Kerr modes with hopping on an infinite stub chain

The a are boson annihilation operators, with no limit on the numbers n = a†a. H is the sum of h over all shifts of the site numbers by multiples of 3. Enclose the ground-state energy per cell, e₀, for
  (a) h = 2a₁†a₁ + 2a₂†a₂ + 6a₃†a₃ + 3a₁†²a₁² + 3a₂†²a₂² + 3a₃†²a₃² − (12a₁ + 12a₂ + 3a₂†a₁ + a₃†a₁ + 3a₄†a₃ + h.c.)
  (b) h = a₁†a₁ + 2a₂†a₂ − 4a₃†a₃ + a₁†²a₁² + a₂†²a₂² + a₃†²a₃² − (4a₂ + 4a₃ + a₂†a₁ + 2a₃†a₁ + 2a₄†a₃ + h.c.)
  (c) h = −8a₁†a₁ + 2a₂†a₂ − 8a₃†a₃ + 3a₁†²a₁² + 3a₂†²a₂² + a₃†²a₃² − (2a₃ + 6a₂†a₁ + 3a₃†a₁ + 2a₄†a₃ + h.c.)
  (d) h = −8a₁†a₁ + a₂†a₂ − 8a₃†a₃ + 3a₁†²a₁² + 3a₂†²a₂² + 2a₃†²a₃² − (3a₁ + 8a₂ + 8a₃ + 2a₂†a₁ + 6a₃†a₁ + 4a₄†a₃ + h.c.)

Bounds are rounded outwards (lower ones down, upper ones up). Percentages come from the rounded numbers as printed.

(a) With |A|² = A†A, put each term that changes the n's into a square:
  3|a₁ − a₂|² = 3a₁†a₁ + 3a₂†a₂ − (3a₂†a₁ + h.c.)
  (1/6)|2a₁ − 3a₃|² = (2/3)a₁†a₁ + (3/2)a₃†a₃ − (a₃†a₁ + h.c.)
  (1/2)|3a₃ − 2a₄|² = (9/2)a₃†a₃ + 2a₄†a₄ − (3a₄†a₃ + h.c.)
  2|−3 + 2a₁|² = 18 + 8a₁†a₁ − (12a₁ + h.c.)
  2|−3 + 2a₂|² = 18 + 8a₂†a₂ − (12a₂ + h.c.)
Since a†²a² = n(n − 1), what is left, up to shifts, is −36 and a function of each whole number n:
  3n₁(n₁ − 1) − (35/3)n₁ ≥ −52/3, at n₁ = 2
  3n₂(n₂ − 1) − 9n₂ ≥ −12, at n₂ = 2
  3n₃(n₃ − 1) ≥ 0, at n₃ = 0
The squares are nonnegative, so adding all this gives e₀ ≥ −196/3 ≥ −65.3334.

For an upper bound, take coherent states with α = (1.4, 1.4, 0.6) in every cell, which replace each a and a† by its α. Then ⟨h⟩ = 2·1.96 + 2·1.96 + 6·0.36 + 3·3.8416 + 3·3.8416 + 3·0.1296 − 24·1.4 − 24·1.4 − 6·1.96 − 2·0.84 − 6·0.84 = −52.2416.

Hence −65.3334 ≤ e₀ ≤ −52.2416, a gap of 25% of the trial energy's depth below the vacuum (at 0).

(b) Take
  |a₁ − a₂|² = a₁†a₁ + a₂†a₂ − (a₂†a₁ + h.c.)
  (1/6)|4a₁ − 3a₃|² = (8/3)a₁†a₁ + (3/2)a₃†a₃ − (2a₃†a₁ + h.c.)
  (1/6)|3a₃ − 4a₄|² = (3/2)a₃†a₃ + (8/3)a₄†a₄ − (2a₄†a₃ + h.c.)
  (1/3)|−4 + 3a₂|² = 16/3 + 3a₂†a₂ − (4a₂ + h.c.)
  2|−2 + a₃|² = 8 + 2a₃†a₃ − (4a₃ + h.c.)
What is left, up to shifts, is −40/3 and
  n₁(n₁ − 1) − (16/3)n₁ ≥ −10, at n₁ = 3
  n₂(n₂ − 1) − 2n₂ ≥ −2, at n₂ = 1
  n₃(n₃ − 1) − 9n₃ ≥ −25, at n₃ = 5
So e₀ ≥ −151/3 ≥ −50.3334.

For an upper bound, take coherent states with α = (1.5, 1, 2) in every cell. Then ⟨h⟩ = 2.25 + 2 − 4·4 + 5.0625 + 1 + 16 − 8 − 8·2 − 2·1.5 − 4·3 − 4·3 = −40.6875.

Hence −50.3334 ≤ e₀ ≤ −40.6875, a gap of 24% of the trial energy's depth below the vacuum (at 0).

(c) Take
  |2a₁ − 3a₂|² = 4a₁†a₁ + 9a₂†a₂ − (6a₂†a₁ + h.c.)
  (1/4)|4a₁ − 3a₃|² = 4a₁†a₁ + (9/4)a₃†a₃ − (3a₃†a₁ + h.c.)
  (1/6)|3a₃ − 4a₄|² = (3/2)a₃†a₃ + (8/3)a₄†a₄ − (2a₄†a₃ + h.c.)
  (2/3)|−3 + a₃|² = 6 + (2/3)a₃†a₃ − (2a₃ + h.c.)
What is left, up to shifts, is −6 and
  3n₁(n₁ − 1) − (56/3)n₁ ≥ −116/3, at n₁ = 4
  3n₂(n₂ − 1) − 7n₂ ≥ −8, at n₂ = 2
  n₃(n₃ − 1) − (149/12)n₃ ≥ −539/12, at n₃ = 7
So e₀ ≥ −1171/12 ≥ −97.5834.

For an upper bound, take coherent states with α = (1.8, 1.2, 2.4) in every cell. Then ⟨h⟩ = −8·3.24 + 2·1.44 − 8·5.76 + 3·10.4976 + 3·2.0736 + 33.1776 − 4·2.4 − 12·2.16 − 6·4.32 − 4·4.32 = −76.9488.

Hence −97.5834 ≤ e₀ ≤ −76.9488, a gap of 27% of the trial energy's depth below the vacuum (at 0).

(d) Take
  (1/3)|2a₁ − 3a₂|² = (4/3)a₁†a₁ + 3a₂†a₂ − (2a₂†a₁ + h.c.)
  (3/10)|5a₁ − 4a₃|² = (15/2)a₁†a₁ + (24/5)a₃†a₃ − (6a₃†a₁ + h.c.)
  4|a₃ − a₄|² = 4a₃†a₃ + 4a₄†a₄ − (4a₄†a₃ + h.c.)
  (3/2)|−2 + a₁|² = 6 + (3/2)a₁†a₁ − (3a₁ + h.c.)
  (4/3)|−3 + 2a₂|² = 12 + (16/3)a₂†a₂ − (8a₂ + h.c.)
  (4/5)|−5 + 2a₃|² = 20 + (16/5)a₃†a₃ − (8a₃ + h.c.)
What is left, up to shifts, is −38 and
  3n₁(n₁ − 1) − (67/3)n₁ ≥ −160/3, at n₁ = 4
  3n₂(n₂ − 1) − (22/3)n₂ ≥ −26/3, at n₂ = 2
  2n₃(n₃ − 1) − 20n₃ ≥ −60, at n₃ = 5
So e₀ ≥ −160.

For an upper bound, take coherent states with α = (2, 1.2, 2.2) in every cell. Then ⟨h⟩ = −8·4 + 1.44 − 8·4.84 + 3·16 + 3·2.0736 + 2·23.4256 − 6·2 − 16·1.2 − 16·2.2 − 4·2.4 − 12·4.4 − 8·4.4 = −132.208.

Hence −160 ≤ e₀ ≤ −132.208, a gap of 21% of the trial energy's depth below the vacuum (at 0).